Casimir bounds for Cu₆Ni₂ as an 8-site fragment of the face-centred cubic lattice

Sites 1, 2, 3, 4, 6, 8 are Cu²⁺ (s = 1/2); sites 5, 7 are Ni²⁺ (s = 1). H = Σ J Sᵢ·Sⱼ over 12 bonds (model values, cm⁻¹):
J = 100 on 1–2, 2–4, 3–6, 4–6, 4–8
J = 20 on 2–5, 4–5, 4–7, 5–8, 6–7, 7–8
J = 12 on 5–7
Bound E₀, the lowest of its 576 energies, by splitting H into solvable pieces.

Bounds are rounded outwards (lower ones down, upper ones up). Gaps, the slack and its shares come from the printed numbers.

If H is a sum of pieces, E₀ is at least the sum of their lowest eigenvalues. S(A) sums the spins on the sites A, so S(A)² = Σ s(s+1) + 2Σ Sᵢ·Sⱼ. Two such spins of sizes a and b, coupled to c (written a ⊗ b → c), have S(A)·S(B) = [c(c+1) − a(a+1) − b(b+1)]/2. Images are under (1 3)(2 6)(5 7).

Minimizing each bond, E₀ ≥ −5×100×(1/2)×(1/2 + 1) − 6×20×(1/2)×(1 + 1) − 12×1×(1 + 1) = −519. That would need S₄·S(2,5,6,7,8) = −3×0.75 − 2×1 = −4.25, below its minimum −2.25.

A star is a site with some of its neighbours. A linear program shares the couplings among stars:
  14 S₂·S(1,4,5) ≥ −14×(1/2)×(2 + 1) = −21; likewise S₆·S(3,4,7)
  86 S₂·S(1,4) ≥ −86×(1/2)×(1 + 1) = −86; likewise S₆·S(3,4)
  20 S₄·S(5,8) ≥ −20×(1/2)×(3/2 + 1) = −25; likewise S₄·S(7,8)
  6 S₅·S(2,7) ≥ −6×1×(3/2 + 1) = −15; likewise S₇·S(5,6)
  20 S₈·S(4,5) ≥ −20×(1/2)×(3/2 + 1) = −25; likewise S₈·S(4,7)
  20 S₄·S₈ ≥ −20×(1/2)×(1/2 + 1) = −15
Pairs in several pieces get their full J: 86 + 14 = 100 on 1–2, 2–4; 14 + 6 = 20 on 2–5; 5×20 = 100 on 4–8; 2×6 = 12 on 5–7 (and pairs equivalent by symmetry). So E₀ ≥ −2×21 − 2×86 − 2×25 − 2×15 − 2×25 − 15 = −359. No weights do better: ⟨Sᵢ·Sⱼ⟩ = −0.75 on 1–2, 3–6, 4–8; −0.25 on 2–4, 4–6; −0.5 on 2–5, 4–5, 4–7, 5–8, 6–7, 7–8; −2 on 5–7 obeys all such inequalities at this energy. But it makes S(4,5,7,8)² = 5.5 + 2×(−4×0.5 − 0.75 − 2) = −4, below its minimum 0.

Adding triangles and tetrahedra:
  20 S₂·S(1,4,5) ≥ −20×(1/2)×(2 + 1) = −30; likewise S₆·S(3,4,7)
  6 S(4,5,7,8)² ≥ 0
  80 S₂·S(1,4) ≥ −80×(1/2)×(1 + 1) = −80; likewise S₆·S(3,4)
  4 S(4,5,8)² ≥ 0; likewise S(4,7,8)²
  72 S₄·S₈ ≥ −72×(1/2)×(1/2 + 1) = −54
Pairs in several pieces get their full J: 80 + 20 = 100 on 1–2, 2–4; 12 + 8 = 20 on 4–5, 5–8; 72 + 12 + 2×8 = 100 on 4–8 (and pairs equivalent by symmetry). Subtract the squares' s(s+1) terms, 28×0.75 + 20×2 = 61. So E₀ ≥ −2×30 − 2×80 − 54 − 61 = −335. Bicliques such as S(4,5)·S(2,7,8) gain nothing.

S(A)², S(B)² and S(A)·S(B) commute, so mixed pieces are solvable too, bonded or not:
  −4 S(1,3)·S(4,5,7) − 4 S(1,3)² + (4/3) S(4,5,7)² is least at 1 ⊗ 3/2 → 5/2: −4×(3/2) − 4×2 + (4/3)×(15/4) = −9
  20 S₂·S(1,3,4,5) + 2 S(1,3,4,5)² is least at 1/2 ⊗ 5/2 → 2: 20×(−7/4) + 2×(35/4) = −35/2 [2 images]
  80 S₄·S(2,6,8) + (40/3) S(2,6,8)² is least at 1/2 ⊗ 3/2 → 1: 80×(−5/4) + (40/3)×(15/4) = −50
  20 S₈·S(4,5,7) + (14/3) S(4,5,7)² is least at 1/2 ⊗ 1/2 → 0: 20×(−3/4) + (14/3)×(3/4) = −23/2
  −20 S₂·S(3,6) + 5 S(3,6)² is least at 1/2 ⊗ 1 → 3/2: −20×(1/2) + 5×2 = 0 [2 images]
  −(80/3) S₈·S(2,6) + (20/3) S(2,6)² is least at 1/2 ⊗ 1 → 3/2: −(80/3)×(1/2) + (20/3)×2 = 0
  70 S₁·S₂ ≥ −70×(1/2)×(1/2 + 1) = −105/2; likewise S₃·S₆
  −4 S₁·S₄ ≥ −4×(1/2)×(1/2) = −1; likewise S₃·S₄
  4 S₄·S₅ ≥ −4×(1/2)×(1 + 1) = −4; likewise S₄·S₇
Pairs in several pieces get their full J: 70 + 20 + 10 = 100 on 1–2; 2×4 − 8 = 0 on 1–3; 2×4 − 2×4 = 0 on 1–4; 4 − 4 = 0 on 1–5, 1–7; 20 − 20 = 0 on 1–6; 80 + 20 = 100 on 2–4, 4–8; 80/3 + 40/3 − 2×20 = 0 on 2–6; 80/3 − 80/3 = 0 on 2–8; 28/3 + 2×4 + 8/3 = 20 on 4–5; 28/3 + 8/3 = 12 on 5–7 (and pairs equivalent by symmetry). Subtract the squares' s(s+1) terms, (250/3)×(3/4) + 16×2 = 189/2. So E₀ ≥ −9 − 2×35/2 − 50 − 23/2 − 2×105/2 − 2×1 − 2×4 − 189/2 = −315.

Any state's mean energy bounds E₀ from above. A collinear state with 2, 5, 6, 8 down frustrates 2–5, 4–7, 5–8 and gives −5×25 − 12 − 3×10 + 3×10 = −137. In a coupled state Sᵢ acts as gᵢS(A) (projection theorem), with g = 1 at first. Joining A to B adds the energy K times the product S(A)·S(B), where K = Σ J gᵢgⱼ over the bonds between them:
  S₅ with S₇, 1 ⊗ 1 → 0: product (0 − 2 − 2)/2 = −2, K = 12, energy −24.
  S₄ with S₈, 1/2 ⊗ 1/2 → 0: product (0 − 0.75 − 0.75)/2 = −0.75, K = 100, energy −75.
  S₃ with S₆, 1/2 ⊗ 1/2 → 0: product (0 − 0.75 − 0.75)/2 = −0.75, K = 100, energy −75.
  S₁ with S₂, 1/2 ⊗ 1/2 → 0: product (0 − 0.75 − 0.75)/2 = −0.75, K = 100, energy −75.
So E₀ ≤ −24 − 3×75 = −249, with S = 0.

method | certified E₀ | relative gap to −274.43
12 bonds | ≥ −519.00 | 89%
+ 60 stars | ≥ −359.00 | 31%
+ 7 triangles and tetrahedra | ≥ −335.00 | 22%
+ 9 bicliques | ≥ −335.00 | 22%
14 pieces as above | ≥ −315.00 | 15%
best mixed pieces found (<0.1 s) | ≥ −307.01 | 12%
SDP, ⟨O†O⟩ ≥ 0 for O linear in the spins (16 moments, <0.1 s) | ≥ −416.82 | 52%
SDP, O quadratic (149 moments, <0.1 s) | ≥ −274.61 | 0.066%
collinear | ≤ −137.00 | 50%
coupled | ≤ −249.00 | 9.3%
diagonalization (blocks ≤ 43, <0.1 s) | −274.44 to −274.43 | 0

Uncertified ⟨Sᵢ·Sⱼ⟩, averaged over images, in the ground state (coupled state in brackets): −0.678 (−0.750) on 1–2, −0.226 (0.000) on 2–4, −0.154 (0.000) on 2–5, 0.002 (0.000) on 4–5, −0.637 (−0.750) on 4–8, −1.973 (−2.000) on 5–7, −0.003 (0.000) on 5–8. The last split's slack, −274.43 + 315 = 40.57, divides among its pieces by how far their means in that state (from unrounded correlations) exceed their minima:
piece | mean | minimum | share with images
20 S₂·S(1,3,4,5) + 2 S(1,3,4,5)² | −12.3 | −17.5 | 26%
70 S₁·S₂ | −47.5 | −52.5 | 25%
4 S₄·S₅ | 0.01 | −4 | 20%
80 S₄·S(2,6,8) + (40/3) S(2,6,8)² | −46.5 | −50 | 9%
−4 S(1,3)·S(4,5,7) − 4 S(1,3)² + (4/3) S(4,5,7)² | −6.6 | −9 | 6%
20 S₈·S(4,5,7) + (14/3) S(4,5,7)² | −9.1 | −11.5 | 6%
−(80/3) S₈·S(2,6) + (20/3) S(2,6)² | 1.7 | 0 | 4%
−20 S₂·S(3,6) + 5 S(3,6)² | 0.72 | 0 | 4%
−4 S₁·S₄ | −0.67 | −1 | 2%
Rounding makes the shares total 102%.

Diagonalization finds S = 0 for the ground state. It puts other total spins, led by 1, above −264.17, so at least 10.26 cm⁻¹ higher.